The ³Q terms of i²² with Coulomb repulsion in a trap: a test of Hund's first rule by pair counting

22 electrons occupy the 26 states of one l = 6 shell, without spin–orbit coupling. With n_λ the number of pairs of orbital angular momentum λ,
H = 100 n₀ + 52 n₁ + 40 n₂ + 17 n₃ + 11 n₄ − 4 n₅ − 6 n₆ − 16 n₇ − 14 n₈ − 20 n₉ − 11 n₁₀ − 12 n₁₁ + 32 n₁₂,
scaled and rounded from Coulomb repulsion between nodeless oscillator orbitals, less its monopole part. Bound E, the lowest of the nine ³Q terms, and compare it with the term that Hund's rules pick.

Bounds are rounded outwards (lower ones down, upper ones up), the certificate's collected terms down, and the distance to Hund's term up. Gaps and percentages come from the printed numbers.

Hund's term ⁵X occurs once and contains the determinant with m = 6, …, −6 up and m = 6, 5, 4, 3, 2, 1, 0, −1, −2 down. That has n₀ = 9/13, n₁ = 81/13, n₂ = 45/13, n₃ = 189/13, n₄ = 81/13, n₅ = 297/13, n₆ = 9, n₇ ≈ 31.71, n₈ = 153/13, n₉ ≈ 41.17, n₁₀ = 189/13, n₁₁ ≈ 51.51 and n₁₂ = 225/13, so, from the unrounded numbers, E(⁵X) ≈ −1017.65.

Minimizing ⟨H⟩ over mean n_λ ≥ 0, under conditions that every state obeys, bounds E from below. Of the 231 pairs, spin 1 makes Y = n₁ + n₃ + n₅ + n₇ + n₉ + n₁₁ = S(S + 1)/2 + 3·22·20/8 = 166 triplets. L = 12 fixes X = 2 n₁ + 6 n₂ + 12 n₃ + 20 n₄ + 30 n₅ + 42 n₆ + 56 n₇ + 72 n₈ + 90 n₉ + 110 n₁₀ + 132 n₁₁ + 156 n₁₂ at 156 + 22·20·42 = 18636. So E ≥ −4114.3, at n₇ = 492/17, n₈ = 65 and n₉ ≈ 137.06. The squares of the charge and spin multipoles of rank k ≤ 12 can't be negative: G_k = 22 + 2 Σ R_k n_λ ≥ 0 and G′_k = 66 + 2 (Σ_(λ odd) − 3 Σ_(λ even)) R_k n_λ ≥ 0, with the 6j symbol R_k = 13(−1)^λ{6 6 λ; 6 6 k}. The four holes form pairs too. In a channel of w = 2λ + 1 (singlet) or 3(2λ + 1) (triplet) states, reordering the operators counts h_λ = n_λ + w(1 − 2·22/26) ≥ 0 of them, so n₀ ≥ 9/13, n₁ ≥ 81/13, n₂ ≥ 45/13, n₃ ≥ 189/13, n₄ ≥ 81/13, n₅ ≥ 297/13, n₆ ≥ 9, n₇ ≥ 405/13, n₈ ≥ 153/13, n₉ ≥ 513/13, n₁₀ ≥ 189/13, n₁₁ ≥ 621/13 and n₁₂ ≥ 225/13. With v particles unpaired (the seniority), the quasi-spin Casimir gives n₀ = (22 − v)(6 − v)/52. Only v = 4 occurs here, so n₀ = 9/13.

Each step imposes the violated condition that raises the bound most. Only the closest runners-up are named, and bounds come from the unrounded minima.
1. G₂ = 22 + (770 n₀ + 715 n₁ + 609 n₂ + 460 n₃ + 280 n₄ + 85 n₅ − 105 n₆ − 266 n₇ − 370 n₈ − 385 n₉ − 275 n₁₀ + 484 n₁₂)/385 is −198 there. Imposing G₂ ≥ 0 gives E ≥ −2112.1, at n₅ ≈ 43.84, n₆ = 65, n₇ = 525/26 and n₁₁ ≈ 101.97. In its place, n₁₂ ≥ 225/13 would give −3147.1, n₁₁ ≥ 621/13 would give −3496.1 and G′₉ (which was −114) would give −3641.5.
2. G₄ = 22 + (47124 n₀ + 35904 n₁ + 17136 n₂ − 2907 n₃ − 17297 n₄ − 20880 n₅ − 12600 n₆ + 3066 n₇ + 16542 n₈ + 16632 n₉ − 1584 n₁₀ − 22869 n₁₁ + 9801 n₁₂)/23562 is −148 there. Imposing G₄ ≥ 0 gives E ≥ −1477.0, at n₃ ≈ 56.56, n₅ ≈ 0.277, n₈ = 65, n₉ ≈ 27.17 and n₁₁ ≈ 82.00. In its place, n₁₂ ≥ 225/13 would give −1657.7, G′₁₁ (which was −50) would give −1833.3 and n₁ ≥ 81/13 would give −1891.2.
3. G₆ = 22 + (14212 n₀ + 7106 n₁ − 1938 n₂ − 6460 n₃ − 3800 n₄ + 2451 n₅ + 5253 n₆ + 1086 n₇ − 4710 n₈ − 2365 n₉ + 5797 n₁₀ − 2904 n₁₁ + 484 n₁₂)/7106 is −115 there. Imposing G₆ ≥ 0 gives E ≥ −1164.6, at n₁ ≈ 4.65, n₃ ≈ 53.61, n₅ ≈ 12.24, n₉ ≈ 50.96, n₁₀ = 65 and n₁₁ ≈ 44.54. In its place, n₁₂ ≥ 225/13 would give −1267.1.
4. G′₆ = 66 − (42636 n₀ − 7106 n₁ − 5814 n₂ + 6460 n₃ − 11400 n₄ − 2451 n₅ + 15759 n₆ − 1086 n₇ − 14130 n₈ + 2365 n₉ + 17391 n₁₀ + 2904 n₁₁ + 1452 n₁₂)/7106 is −168 there. Imposing G′₆ ≥ 0 gives E ≥ −1112.4, at n₃ ≈ 14.83, n₅ ≈ 49.23, n₆ ≈ 23.60, n₈ ≈ 12.67, n₉ ≈ 68.10, n₁₁ ≈ 33.84 and n₁₂ ≈ 28.73. In its place, n₈ ≥ 153/13 would give −1131.2.
5. Imposing n₀ ≥ 9/13 gives E ≥ −1087.0, at n₀ = 9/13, n₃ ≈ 14.46, n₅ ≈ 49.09, n₆ ≈ 22.78, n₈ ≈ 13.75, n₉ ≈ 66.99, n₁₁ ≈ 35.46 and n₁₂ ≈ 27.78. In its place, n₁ ≥ 81/13 would give −1106.1.
6. Imposing n₁ ≥ 81/13 gives E ≥ −1080.7, at n₀ = 9/13, n₁ = 81/13, n₃ ≈ 13.48, n₅ ≈ 37.45, n₆ ≈ 26.81, n₈ ≈ 17.45, n₉ ≈ 60.46, n₁₁ ≈ 48.39 and n₁₂ ≈ 20.05. In its place, n₁₀ ≥ 189/13 would give −1082.4.
7. Imposing n₁₀ ≥ 189/13 gives E ≥ −1076.1, at n₀ = 9/13, n₁ = 81/13, n₃ ≈ 18.24, n₅ ≈ 41.27, n₆ ≈ 13.18, n₈ ≈ 19.81, n₉ ≈ 53.92, n₁₀ = 189/13, n₁₁ ≈ 46.35 and n₁₂ ≈ 16.77. In its place, n₄ ≥ 81/13 would give −1077.6.
8. Imposing n₁₂ ≥ 225/13 gives E ≥ −1071.1, at n₀ = 9/13, n₁ = 81/13, n₃ ≈ 17.06, n₅ ≈ 44.18, n₆ ≈ 10.98, n₈ ≈ 21.48, n₉ ≈ 52.83, n₁₀ = 189/13, n₁₁ ≈ 45.69 and n₁₂ = 225/13. In its place, n₄ ≥ 81/13 would give −1073.0.
9. Imposing n₂ ≥ 45/13 gives E ≥ −1051.0, at n₀ = 9/13, n₁ = 81/13, n₂ = 45/13, n₃ ≈ 10.01, n₅ ≈ 54.20, n₆ ≈ 2.30, n₈ ≈ 26.70, n₉ ≈ 49.44, n₁₀ = 189/13, n₁₁ ≈ 46.13 and n₁₂ = 225/13. In its place, G₁₂ (which was −8.1) would give −1066.6.
10. G′₄ = 66 − (47124 n₀ − 11968 n₁ + 17136 n₂ + 969 n₃ − 17297 n₄ + 6960 n₅ − 12600 n₆ − 1022 n₇ + 16542 n₈ − 5544 n₉ − 1584 n₁₀ + 7623 n₁₁ + 9801 n₁₂)/7854 is −66.6 there. Imposing G′₄ ≥ 0 gives E ≥ −1045.4, at n₀ = 9/13, n₁ = 81/13, n₂ = 45/13, n₃ ≈ 4.72, n₄ ≈ 12.42, n₅ ≈ 49.07, n₆ ≈ 1.33, n₈ ≈ 15.25, n₉ ≈ 62.29, n₁₀ = 189/13, n₁₁ ≈ 43.68 and n₁₂ = 225/13. In its place, n₆ ≥ 9 would give −1046.5.
11. Imposing n₃ ≥ 189/13 gives E ≥ −1041.8, at n₀ = 9/13, n₁ = 81/13, n₂ = 45/13, n₃ = 189/13, n₄ ≈ 11.76, n₆ ≈ 2.10, n₇ ≈ 81.43, n₈ ≈ 15.14, n₉ ≈ 6.34, n₁₀ = 189/13, n₁₁ ≈ 57.46 and n₁₂ = 225/13. In its place, G₁₀ (which was −12) would give −1043.4.
12. G′₉ = 66 + (27132 n₀ + 646 n₁ − 13566 n₂ − 1292 n₃ + 9576 n₄ + 2375 n₅ − 4515 n₆ − 3514 n₇ − 8286 n₈ − 1253 n₉ − 1047 n₁₀ − 56 n₁₁ − 12 n₁₂)/4522 is −17.6 there. Imposing G′₉ ≥ 0 gives E ≥ −1036.2, at n₀ = 9/13, n₁ = 81/13, n₂ = 45/13, n₃ = 189/13, n₄ ≈ 2.00, n₅ ≈ 27.62, n₆ ≈ 13.20, n₇ ≈ 27.61, n₈ ≈ 13.80, n₉ ≈ 40.79, n₁₀ = 189/13, n₁₁ ≈ 49.20 and n₁₂ = 225/13. In its place, G₅ (which was −62) would give −1038.0.
13. Imposing n₄ ≥ 81/13 gives E ≥ −1033.9, at n₀ = 9/13, n₁ = 81/13, n₂ = 45/13, n₃ = 189/13, n₄ = 81/13, n₅ ≈ 16.46, n₆ ≈ 12.82, n₇ ≈ 43.47, n₈ ≈ 9.95, n₉ ≈ 34.25, n₁₀ = 189/13, n₁₁ ≈ 51.05 and n₁₂ = 225/13. In its place, G′₁₀ (which was −2.0) would give −1035.0.
14. Imposing n₅ ≥ 297/13 gives E ≥ −1020.3, at n₀ = 9/13, n₁ = 81/13, n₂ = 45/13, n₃ = 189/13, n₄ = 81/13, n₅ = 297/13, n₆ ≈ 7.53, n₇ ≈ 34.98, n₈ ≈ 15.24, n₉ ≈ 37.88, n₁₀ = 189/13, n₁₁ ≈ 49.52 and n₁₂ = 225/13. In its place, G₅ (which was −14) would give −1023.4.
15. Imposing n₆ ≥ 9 gives E ≥ −1019.4, at n₀ = 9/13, n₁ = 81/13, n₂ = 45/13, n₃ = 189/13, n₄ = 81/13, n₅ = 297/13, n₆ = 9, n₇ ≈ 33.13, n₈ = 179/13, n₉ ≈ 40.18, n₁₀ = 189/13, n₁₁ ≈ 49.08 and n₁₂ = 225/13. In its place, n₉ ≥ 513/13 would give −1019.7.
Now all 37 hold. For a certificate, subtract the conditions with rounded multipliers, collect terms, and give all 231 pairs the lowest coefficient:
H ≥ H − 9.3653 G₂ − 83.928 h₀ − 42.381 h₁ − 1.9244 h₁₀ − 27.957 h₁₂ − 28.04 h₂ − 13.909 h₃ − 7.498 h₄ − 2.6165 h₅ − 0.57851 h₆ + 5.05 (Y − 166) + 0.032508 (X − 18636)
≥ −405.1577 − 2.6586 n₀ − 2.6587 n₁ − 2.6592 n₂ − 2.6587 n₃ − 2.6590 n₄ − 2.6590 n₅ − 2.6591 n₆ − 2.6590 n₇ − 2.6591 n₈ − 2.6590 n₉ − 2.6591 n₁₀ − 2.6590 n₁₁ − 2.6593 n₁₂
≥ −405.1577 − 231·2.6593 ≥ −1019.5. The unrounded certificate, which isn't printed, proves the stronger −1019.4.

The best ³Q vector in 53 determinants, with n_λ ≈ 0.69, 6.23, 3.46, 14.65, 6.28, 23.56, 9.24, 32.37, 12.26, 40.41, 15.76, 48.79, 17.31, gives E ≤ −1002.2. Its excess of 17.3 over −1019.5 comes from the certificate's terms (multiplier times value in the unrounded state), led by 9.3653·1.14 for G₂ (62%), 1.9244·1.22 for h₁₀ (14%), 2.6165·0.711 for h₅ (11%) and 13.909·0.107 for h₃ (9%). The linear program (20 ms) leaves a gap of 111% of 15.5, that vector's distance to ⁵X. For O cubic in the fermion operators, O†O + OO† ≥ 0 has no three-body part. These T1 and T2 conditions (0.4 s) raise the bound to −1014.6 (gap 80%).
So 3.0 ≤ E − E(⁵X) ≤ 15.5, with the lower bound from the run with T1 and T2, whose own certificate isn't printed. The ³Q terms obey Hund's first rule, though the linear program alone can't show it.

Lower and upper bounds on the lowest term of each of these types, measured from ⁵X:
term | how many | linear program | + T1, T2 | at most
³L | 12 | 1.1 | 7.5 | 21.8
³M | 14 | 0.4 | 6.5 | 22.6
³N | 11 | −0.3 | 5.4 | 18.5
³O | 12 | −1.0 | 4.3 | 15.9
³Q | 9 | −1.8 | 3.0 | 15.5
³R | 9 | −2.7 | 1.6 | 11.1
³T | 6 | −3.6 | 0.3 | 9.4
³U | 6 | −4.6 | −0.7 | 7.6
³V | 4 | −4.0 | −1.2 | 8.8